Handy–Bessis bounds for the well x⁴ − 0.5x³ + 6x²

A particle on the whole line has H = p² + V, with V = x⁴ − 0.5x³ + 6x² and ħ = 2m = 1. Bound the lowest level, E₀.

Bounds, including derived ones, are rounded outwards (lower ones down, upper ones up). Widths come from the printed numbers.

The lowest state has no node, so μₜ = ∫xᵗψ dx are the moments of a positive measure. For a test function h, (H − E)h = R with
  R = −h″ + (x⁴ − 0.5x³ + 6x² − E)h.
At E = E₀, ∫Rψ dx = 0. Taking h = xᵗ gives
  μₜ₊₄ − 0.5μₜ₊₃ + 6μₜ₊₂ − Eμₜ − t(t − 1)μₜ₋₂ = 0
With μ₀ = 1, in terms of E, μ₁, μ₂ and μ₃,
  μ₄ = E − 6μ₂ + 0.5μ₃
  μ₅ = 0.5E + Eμ₁ − 3μ₂ − 5.75μ₃
  μ₆ = 2 − 5.75E + 0.5Eμ₁ + 34.5μ₂ + Eμ₂ − 5.875μ₃
  μ₇ = (16 − 94E + 96μ₁ − 92Eμ₁ + 564μ₂ + 8Eμ₂ + 505μ₃ + 16Eμ₃)/16

Their Hankel matrix must be positive. For instance,
  μ₂μ₄ − μ₃² = Eμ₂ − 6μ₂² + 0.5μ₂μ₃ − μ₃² ≥ 0
  μ₄μ₆ − μ₅² = 2E − 6E² − 0.5E²μ₁ − 12μ₂ + 72Eμ₂ + E²μ₂ + μ₃ − 3Eμ₃ − E²μ₁² + 3Eμ₁μ₂ + 11.75Eμ₁μ₃ − 216μ₂² − 6Eμ₂² + 18μ₂μ₃ + 0.5Eμ₂μ₃ − 36μ₃² ≥ 0
Where that fails, some h has R > 0, which the integral above forbids at E₀. At E = 1.4,
  h = x⁴ − 3x² + 4
  h″ = 12x² − 6
  R = x⁸ − 0.5x⁷ + 3x⁶ + 1.5x⁵ − 15.4x⁴ − 2x³ + 16.2x² + 0.4
R is positive, with minimum 0.40 at x = 0. As h > 0 too, the local energy E + R/h exceeds E, and E₀ > 1.4 (Barta).
At E = 3.4,
  h = x⁶ − 6x⁴ + 13.6x² − 9.6
  h″ = 30x⁴ − 72x² + 27.2
  R = x¹⁰ − 0.5x⁹ + 3x⁷ − 25.8x⁶ − 6.8x⁵ + 62.4x⁴ + 4.8x³ − 31.84x² + 5.44
R is positive, with minimum 0.26 at x ≈ −0.581. Here h changes sign at x ≈ ±1.12. Kept only where h < 0, so that hR < 0, the test function is a trial state of energy below E, so E₀ < 3.4.
The table has the best bounds found as more moments are used, each with an exactly checked h. Diagonalization guides the search for E. The interval's width is relative to the first excitation energy, E₁ − E₀ ≈ 5.31.

moments up to | matrix size | E₀ | width | seconds
x⁴ | 3 | ≥ −0.1 | — | 0.02
x⁶ | 4 | ≥ −0.1 | — | 0.02
x⁸ | 5 | ≥ 1.7 | — | 0.03
x¹⁰ | 6 | [1.7, 3.2] | 0.28 | 0.04
x¹² | 7 | [2.42, 3.2] | 0.15 | 0.05
x¹⁴ | 8 | [2.42, 2.604] | 0.035 | 0.06
x¹⁶ | 9 | [2.548, 2.599] | 0.0096 | 0.06
x²⁰ | 11 | [2.5585, 2.5611] | 4.9×10⁻⁴ | 0.1
x²⁴ | 13 | [2.55925, 2.559426] | 3.3×10⁻⁵ | 0.1
x²⁸ | 15 | [2.559363, 2.5593823] | 3.6×10⁻⁶ | 0.2
x³² | 17 | [2.5593773, 2.55937850] | 2.3×10⁻⁷ | 0.2

Any positive factor may multiply both the measure and the test function, which changes the recursion. With moments up to x¹⁴, and factors scaled to the diagonalized state's size:

factor | E₀ | width
exp(−0.5x²) | [2.5581, 2.5623] | 7.9×10⁻⁴
exp(−1.4x²) | [2.559344, 2.55947] | 2.4×10⁻⁵
exp(−3x²) | [−75.4, 2.583] | 15

With the factor exp(−1.4x²),
  R = −h″ + 5.6xh′ + (x⁴ − 0.5x³ − 1.84x² + 2.8 − E)h
  μₜ₊₄ − 0.5μₜ₊₃ − 1.84μₜ₊₂ + [2.8(2t + 1) − E]μₜ − t(t − 1)μₜ₋₂ = 0
At E = 2.46,
  h = x² + 0.1x + 7
  h′ = 2x + 0.1
  h″ = 2
  R = x⁶ − 0.4x⁵ + 5.11x⁴ − 3.684x³ − 1.34x² + 0.594x + 0.38
R is positive, with minimum 0.13 at x ≈ 0.638. Also h > 0, so E₀ > 2.46.
At E = 2.573,
  h = x⁴ − 0.7x³ − 2.4x² − 0.72x − 20.6
  h′ = 4x³ − 2.1x² − 4.8x − 0.72
  h″ = 12x² − 4.2x − 4.8
  R = x⁸ − 1.2x⁷ − 3.89x⁶ + 1.768x⁵ + 6.803x⁴ − 0.2941x³ − 1.5208x² + 0.00456x + 0.1238
R is positive, with minimum 0.030 at x ≈ 0.350. Here h changes sign at x ≈ −2.19 and 2.71, so E₀ < 2.573.

moments up to | E₀ with this factor | width | seconds
x⁴ | ≥ 1.3 | — | 0.02
x⁶ | [2.48, 3.05] | 0.11 | 0.03
x⁸ | [2.50, 2.569] | 0.013 | 0.04
x¹⁰ | [2.552, 2.5611] | 0.0017 | 0.04
x¹² | [2.55924, 2.5606] | 2.6×10⁻⁴ | 0.04
x¹⁴ | [2.559344, 2.55947] | 2.4×10⁻⁵ | 0.05
x¹⁶ | [2.559354, 2.5593821] | 5.3×10⁻⁶ | 0.06
x²⁰ | [2.55937793, 2.55937854] | 1.1×10⁻⁷ | 0.08

Together, these bounds put E₀ in [2.55937793, 2.55937850].

Perturbation theory about the oscillator 7.84x², whose lowest state is exp(−1.4x²), multiplies that state by 1 + h₁ + h₂ + …, with
  h₁ = (750x + 2739x² + 700x³ − 1050x⁴)/23520
  h₂ = (24210000x + 28071855x² + 32182500x³ + 43705347x⁴ + 6997200x⁵ − 29483300x⁶ − 10290000x⁷ + 7717500x⁸)/7744665600
Its partial sums, of the terms as rounded, compare with the best bounds on E₀ as follows.

order | energy term | sum | (sum − nearer bound)/(E₁ − E₀)
0 and 1 | 10063/3920 ≈ 2.567091837 | 2.567091837 | 0.0015
2 | ≈ −0.007249339 | 2.559842498 | 8.7×10⁻⁵
3 | ≈ −0.000412809 | 2.559429689 | 9.6×10⁻⁶
4 | ≈ −0.000053164 | 2.559376525 | −2.6×10⁻⁷
5 | ≈ 0.000003444 | 2.559379969 | 2.8×10⁻⁷
6 | ≈ −0.000002732 | 2.559377237 | −1.3×10⁻⁷

Let E* be the lowest level for V = x⁴ − 0.25x³ + 6x². With test functions exp(−1.4x²) h,
  R = −h″ + 5.6xh′ + (x⁴ − 0.25x³ − 1.84x² + 2.8 − E)h
  μₜ₊₄ − 0.25μₜ₊₃ − 1.84μₜ₊₂ + [2.8(2t + 1) − E]μₜ − t(t − 1)μₜ₋₂ = 0
  μ₄ = −2.8 + E + 1.84μ₂ + 0.25μ₃
  μ₅ = (−280 + 100E − 3360μ₁ + 400Eμ₁ + 184μ₂ + 761μ₃)/400
  μ₆ = (−133080 + 76100E − 84000μ₁ + 10000Eμ₁ − 419976μ₂ + 40000Eμ₂ + 37425μ₃)/40000
At E = 2.47,
  h = x² + 7
  h′ = 2x
  h″ = 2
  R = x⁶ − 0.25x⁵ + 5.16x⁴ − 1.75x³ − 1.35x² + 0.31
R is positive, with minimum 0.084 at x ≈ 0.497. Also h > 0, so E* > 2.47.
At E = 2.57,
  h = x⁴ − 0.3x³ − 2.52x² − 0.33x − 21.5
  h′ = 4x³ − 0.9x² − 5.04x − 0.33
  h″ = 12x² − 1.8x − 5.04
  R = x⁸ − 0.55x⁷ − 4.285x⁶ + 0.852x⁵ + 5.8493x⁴ + 0.8732x³ − 1.2436x² − 0.1239x + 0.095
R is positive, with minimum 0.012 at x ≈ −0.444. Here h changes sign at x ≈ −2.36 and 2.58, so E* < 2.57.
Moments up to x²⁰ put E* in [2.56175542, 2.56175595], and E* − E₀ in [0.00237692, 0.00237802].